A moment bootstrap for the t–J model on the stub chain at n = 5/6

Spin-½ electrons move on an infinite one-dimensional lattice with sites A, B and C in each cell, and the operators c are projected so that no site is doubly occupied. Each cell's bonds, with the far end's cell offset in brackets, are of two types:
  α (backbone): A–B, B–A(1), with t = 1, J = 1
  β (stubs): A–C, with t = 0.7, J = 0.49
Coordination numbers are 3 for A, 2 for B, and 1 for C.

  H = Σ_bonds [−t T_ij + J(S_i·S_j − (1/4) n_i n_j)],

with T_ij = Σ_σ (c†_iσ c_jσ + h.c.), n_i = n_i↑ + n_i↓ and S_i the spin at i. There are n = 5/6 electrons per site, or 5/2 per cell, and e is the ground-state energy per site. Which families of operators raise the lower bound on e most?

Bounds on e are rounded outwards (lower ones down, upper ones up). Gaps and percentages come from the rounded bounds.

For any operators O_a, the matrix ⟨O_a† O_b⟩ is positive semidefinite. The expectation values (moments) of a ground state averaged over the symmetries of H obey this. So the least energy of all symmetric moments that do, and that have the given density, is a lower bound, which a sum of squares certifies. Sites are named by position, so B1 is site B of cell 1. The equations of motion
  [c↑(A1), H] = −[c↑(B0) + c↑(B1)] − 0.7 c↑(C1) − 0.25 [n(B0) + n(B1)] c↑(A1) + 0.5([S(B0) + S(B1)]·σ c(A1))↑ + 0.5 n(A1) [c↑(B0) + c↑(B1)] − (S(A1)·σ [c(B0) + c(B1)])↑ − 0.1225 n(C1) c↑(A1) + 0.245(S(C1)·σ c(A1))↑ + 0.35 n(A1) c↑(C1) − 0.7(S(A1)·σ c(C1))↑,
  [c↑(B0), H] = −[c↑(A0) + c↑(A1)] − 0.25 [n(A0) + n(A1)] c↑(B0) + 0.5([S(A0) + S(A1)]·σ c(B0))↑ + 0.5 n(B0) [c↑(A0) + c↑(A1)] − (S(B0)·σ [c(A0) + c(A1)])↑,
  [c↑(C0), H] = −0.7 c↑(A0) − 0.1225 n(A0) c↑(C0) + 0.245(S(A0)·σ c(C0))↑ + 0.35 n(C0) c↑(A0) − 0.7(S(C0)·σ c(A0))↑
suggest which O to try, with σ the Pauli matrices.

Positive density matrices on single bonds, kept throughout, give e ≥ −0.8543. At that optimum the amplitudes g = ⟨c†_i↑ c_j↑⟩ around site A have Σg² = 2 × 0.076² + 0.089² ≈ 0.019, within Pauli's limit ⟨n↑⟩(1 − ⟨n↑⟩) = 0.419 × 0.581 ≈ 0.243. Operators are taken from windows: those of radius 0 to 5, counted in bonds, around the sites A0 B0 hold 2, 5, 8, 11, 14 and 17 sites. Taking as O every c_i and c†_i in the largest window gains nothing at this precision. That optimum has Σg² = 2 × 0.076² + 0.089² ≈ 0.019. The site is empty, spin up or spin down with probabilities 0.162, 0.419 and 0.419, and Cauchy–Schwarz limits Σg² to 0.162 × 0.419 ≈ 0.068.

Upper bounds come from trial states. Uncorrelated sites, filled at random, have energy −83/576. A Fermi sea with one fixed spin direction on each site in a quadrupled cell (a net spin of 0.25 per site, densities that differ by up to 0.53 on equivalent sites) gives e ≤ −0.4485. Matrix-product states of bond dimension 16, 40 and 100 give e ≤ −0.6294, −0.6305 and −0.6307. A gap is the distance from a lower bound to −0.6307, relative to the energy −83/576 + 0.6307 ≈ 0.4866 gained over the uncorrelated sites.

Each round now tries every remaining family and keeps the best. One-site operators fill the window of radius 5, and the others that of radius 4, which has 13 bonds. Here a pair i, j is a bond; a triple i, j, k is any three connected sites; l is two bonds from i; ñ_i = n_i − 2/3. Adjoints and all spin components are included. The 5-site ρ is the density matrix of the sites A0 B0 A1 B1 C1. A ground state also has ⟨[H, O]⟩ = 0, which is tried for number-conserving O of low degree whose equation needs no new moments. Trials above a size limit were skipped. Each entry is the rise of the rounded lower bound, in percent of the distance 0.2236 from −0.8543 to the upper bound, and 0 stands for anything under 0.05.
family | new moments at first | round 1 | round 2 | round 3 | round 4 | round 5
{n_i, S_i, c†_i c_j} | 224 | 10.0 | 3.1 | kept | kept | kept
c_i c_j | 46 | 0 | 0 | 0 | 0 | 0
ñ_i c_j | 156 | 0 | 0.1 | 0 | 0 | 0.7
S_i c_j | 230 | 72.7 | 2.6 | 0.4 | 0.2 | kept
S_i S_j | 66 | 44.5 | 0 | 0.1 | 0.1 | 0
ñ_i ñ_j | 26 | 0 | 0 | 0 | 0 | 0
c†_i c_j c_k | 1441 | 0 | not tried | not tried | not tried | not tried
ñ_i c_l | 220 | 0 | 0.1 | 0 | 0 | 0.1
S_i c_l | 337 | 0 | 0.8 | 0.2 | 0 | 2.0
5-site ρ | 543 | 84.5 | kept | kept | kept | kept
⟨[H, O]⟩ = 0 | 0 | no equations | 0.6 | 0.5 | kept | kept
Once S_i c_j is in, the gain from S_i c_l grows from 0% to 2.0%. Once 5-site ρ is in, the gain from S_i c_l grows from 0% to 0.8%. Most of what S_i c_j offered in round 1 is also supplied by 5-site ρ. Most of what S_i S_j offered in round 1 is also supplied by 5-site ρ.

In the ladder each row adds to those above it. The last columns are some uncertified means at one optimum. Sums and limits use their unrounded values.
added | moments | largest matrix | seconds for this solve alone | lower bound | gap | T_ij on α | S_i·S_j on α | n_i n_j on α | T_ij on β | S_i·S_j on β | Σg² | its Cauchy–Schwarz limit
bonds only | 9 | 2 | <0.1 | −0.8543 | 46% | 0.302 | −0.523 | 0.697 | 0.357 | −0.481 | 0.019 | 0.068
c_i | 38 | 17 | <0.1 | −0.8543 | 46% | 0.302 | −0.523 | 0.697 | 0.357 | −0.481 | 0.019 | 0.068
5-site ρ | 581 | 30 | 0.8 | −0.6654 | 7.1% | 0.412 | −0.273 | 0.574 | 0.236 | −0.179 | 0.025 | 0.084
{n_i, S_i, c†_i c_j} | 765 | 44 | 1 | −0.6585 | 5.7% | 0.376 | −0.283 | 0.597 | 0.249 | −0.202 | 0.022 | 0.082
⟨[H, O]⟩ = 0 | 765 | 44 | 1 | −0.6573 | 5.5% | 0.389 | −0.273 | 0.582 | 0.238 | −0.209 | 0.022 | 0.083
S_i c_j | 955 | 44 | 2 | −0.6568 | 5.4% | 0.389 | −0.272 | 0.580 | 0.238 | −0.214 | 0.022 | 0.084
S_i c_l | 1526 | 75 | 5 | −0.6523 | 4.4% | 0.386 | −0.267 | 0.579 | 0.238 | −0.217 | 0.022 | 0.084
A spin with three neighbours has Σ_j S_i·S_j ≥ −1.25. In the row 'c_i', site A holds a spin with probability 0.838, which allows −1.048, yet the sum is −1.526. The later rows respect this to 0.01 at that site.

From the bound −0.6523 after round 5, leaving out 5-site ρ costs 0.0146; c_i costs 0.0051; S_i c_j costs 0.0050; S_i c_l costs 0.0045; ⟨[H, O]⟩ = 0 costs 0.0008; {n_i, S_i, c†_i c_j} costs 0.0001.

The gap 0.0216 of the best bound splits among the terms of H by the difference of their uncertified means:
term | coefficient per site | mean in the bound | in the best trial state | part of the gap
T_ij on α bonds | −2/3 | 0.38616 | 0.36355 | 0.0151
S_i·S_j on α bonds | 2/3 | −0.26718 | −0.25054 | 0.0111
n_i n_j on α bonds | −1/6 | 0.57909 | 0.59616 | −0.0028
T_ij on β bonds | −7/30 | 0.23827 | 0.24525 | −0.0016
S_i·S_j on β bonds | 49/300 | −0.21667 | −0.21986 | −0.0005
n_i n_j on β bonds | −49/1200 | 0.71394 | 0.70791 | 0.0002
These approximate parts add up to 0.0215.

Result: −0.6523 ≤ e ≤ −0.6307, a gap of 4.4%. The best mean-field energy found, −0.4485, is too high by 0.1822 to 0.2038.